How many s, p, d, f and g electrons does Th⁴²⁺ have?

Th⁴²⁺ (cadmium-like thorium) has 48 electrons and a fixed nucleus, with H = Σᵢ(−½∇ᵢ² − 90/rᵢ) + W (continuum, nonrelativistic, atomic units), where W sums 1/rᵢⱼ over 1128 pairs. Let n count the electrons with orbital angular momentum l. Bound ⟨n⟩ in an exact ground state, of energy E.

Bounds are rounded outwards (lower ones down, upper ones up). The gap and percentages come from the printed numbers.

The Hartree–Fock determinant [Kr] 4d¹⁰ 4f² ³H gives E ≤ −23290. So for any number t, a lower bound L on H + tn gives, in the ground state, t⟨n⟩ ≥ L − E ≥ L + 23290. Smearing the 48 electrons to Gaussians of width s lowers their repulsion, and their difference from a screening charge (charges q shaped like exp(−r²/a²)) has a positive Coulomb energy. Dropping that square gives Onsager's inequality W ≥ Σᵢu(rᵢ) − D, with u(r) = maxₛ[Σq erf(r/√(a² + s²))/r − 1/(√(2π)s)] and D = ΣΣqq′/√(π(a² + a′²)). That leaves independent electrons, whose lowest levels we add up. At t = 0, (q, a) = (1.6, 0.016), (5.4, 0.044), (16.1, 0.11), (24.9, 0.29) gives D ≤ 5549.50 (the unrounded sum of self-energies near 63.8, 264, 940, 853 and cross terms near 208, 261, 155, 828, 517, 1458). At a few radii, with one term for each Gaussian and the smeared electron's self-energy last, adding the terms as rounded:

r | best s | u(r) | screened charge 90 − ru
0.01 | 0.012 | 83 + 131 + 164 + 97 − 33 = 442 | 85.6
0.02 | 0.014 | 65 + 124 + 162 + 97 − 28 = 420 | 81.6
0.05 | 0.023 | 31.6 + 91.3 + 151.6 + 95.6 − 17.3 = 352.8 | 72.4
0.1 | 0.037 | 16.0 + 53.2 + 125.1 + 92.5 − 10.8 = 276.0 | 62.4
0.2 | 0.065 | 8.0 + 27.0 + 78.3 + 82.0 − 6.1 = 189.2 | 52.2
0.5 | 0.17 | 3.20 + 10.80 + 32.18 + 48.04 − 2.35 = 91.87 | 44.1
1 | 0.41 | 1.60 + 5.40 + 16.09 + 24.78 − 0.97 = 46.90 | 43.1

Lower bounds on the filled levels of −½∇² − 90/r + u are 1s² −3623.72, 2s² −686.49, 2p⁶ −667.71, 3s² −222.45, 3p⁶ −213.17, 3d¹⁰ −195.48, 4s² −97.85, 4p⁶ −93.52, 4d¹⁰ −85.52, 4f² −75.18, so E ≥ −18067.78 − 5549.50 ≥ −23618. That gap, 328 or 1.4% of the upper bound's size, gets divided by t, so t can't be small, while a large t distorts the atom.

The term tn shifts every level of one l by t, so t > 0 bounds the count from below and t < 0 from above. Each time the screening is refitted and the levels are refilled. An l that the determinant leaves empty is only lowered. The table has the best t tried from a round series, and, if that gives information, a smaller and a larger one.

l | t | L | count
s | 70 | −23152 | ≥ 1.9
s | 150 | −22677 | ≥ 4.0
s | 300 | −22077 | ≥ 4.0
s | −30 | −23876 | ≤ 19.6
s | −70 | −24319 | ≤ 14.7
s | −150 | −26079 | ≤ 18.6
p | 70 | −22666 | ≥ 8.9
p | 150 | −21766 | ≥ 10.1
p | 300 | −20866 | ≥ 8.0
p | −20 | −23978 | ≤ 34.4
p | −50 | −24632 | ≤ 26.9
p | −100 | −26111 | ≤ 28.3
d | 70 | −22812 | ≥ 6.8
d | 150 | −22077 | ≥ 8.0
d | 300 | −22022 | ≥ 4.2
d | −20 | −24018 | ≤ 36.4
d | −50 | −24683 | ≤ 27.9
d | −100 | −26177 | ≤ 28.9
f | 20000 | −23576 | ≥ −0.1 (no information)
f | −20 | −23754 | ≤ 23.2
f | −50 | −24176 | ≤ 17.8
f | −100 | −25166 | ≤ 18.8
g | −20 | −23618 | ≤ 16.4
g | −50 | −23661 | ≤ 7.5
g | −100 | −24550 | ≤ 12.6

With the p levels raised by 150, (q, a) = (1.6, 0.016), (6.4, 0.05), (10.5, 0.11), (29.2, 0.27) gives D ≤ 5218.01 and, per electron, the lower bounds 1s² −3647.11, 2s² −701.19, 2p⁶ −533.93, 3s² −228.51, 3d¹⁰ −203.60, 4s² −99.61, 4d¹⁰ −87.56, 4f¹⁴ −77.11, so H + tn ≥ −16547.56 − 5218.01 ≥ −21766. Compared with t = 0, the filling has 12 more in 4f, with 6 fewer in 3p and 6 fewer in 4p. Hence the p count is ≥ (−21766 + 23290)/150 ≥ 10.1.

With the d levels raised by 150, (q, a) = (1.7, 0.016), (6.6, 0.047), (16.3, 0.14), (23, 0.3) gives D ≤ 5190.01 and, per electron, the lower bounds 1s² −3642.21, 2s² −702.24, 2p⁶ −684.46, 3s² −229.16, 3p⁶ −220.53, 4s² −100.45, 4p⁶ −96.25, 4f¹⁴ −77.92, 5s² −55.89, 3d⁶ −54.70, so H + tn ≥ −16886.42 − 5190.01 ≥ −22077. Compared with t = 0, the filling has 12 more in 4f and 2 more in 5s, with 4 fewer in 3d and 10 fewer in 4d. Hence the d count is ≥ (−22077 + 23290)/150 ≥ 8.0.

With the g levels lowered by 50, (q, a) = (1.8, 0.016), (5.8, 0.047), (18.1, 0.12), (22.3, 0.38) gives D ≤ 5080.81 and, per electron, the lower bounds 1s² −3637.75, 2s² −700.80, 2p⁶ −682.35, 3s² −233.69, 3p⁶ −224.69, 3d¹⁰ −207.73, 4s² −104.06, 4p⁶ −99.88, 5g¹² −92.37, so H + tn ≥ −18579.86 − 5080.81 ≥ −23661. Compared with t = 0, the filling has 12 more in 5g, with 10 fewer in 4d and 2 fewer in 4f. Hence the g count is ≤ (−23661 + 23290)/(−50) ≤ 7.5.

Taking the best rows, and that each count lies between 0 and 48:

l | determinant | certified
s | 2 + 2 + 2 + 2 | 4.0 to 14.7
p | 6 + 6 + 6 | 10.1 to 26.9
d | 10 + 10 | 8.0 to 27.9
f | 2 | 0.0 to 17.8
g | 0 | 0.0 to 7.5

The lower bounds account for 22.1 of the 48 electrons, or 46%. The table shows a positive mean count for s, p and d, and leaves that open for f and g.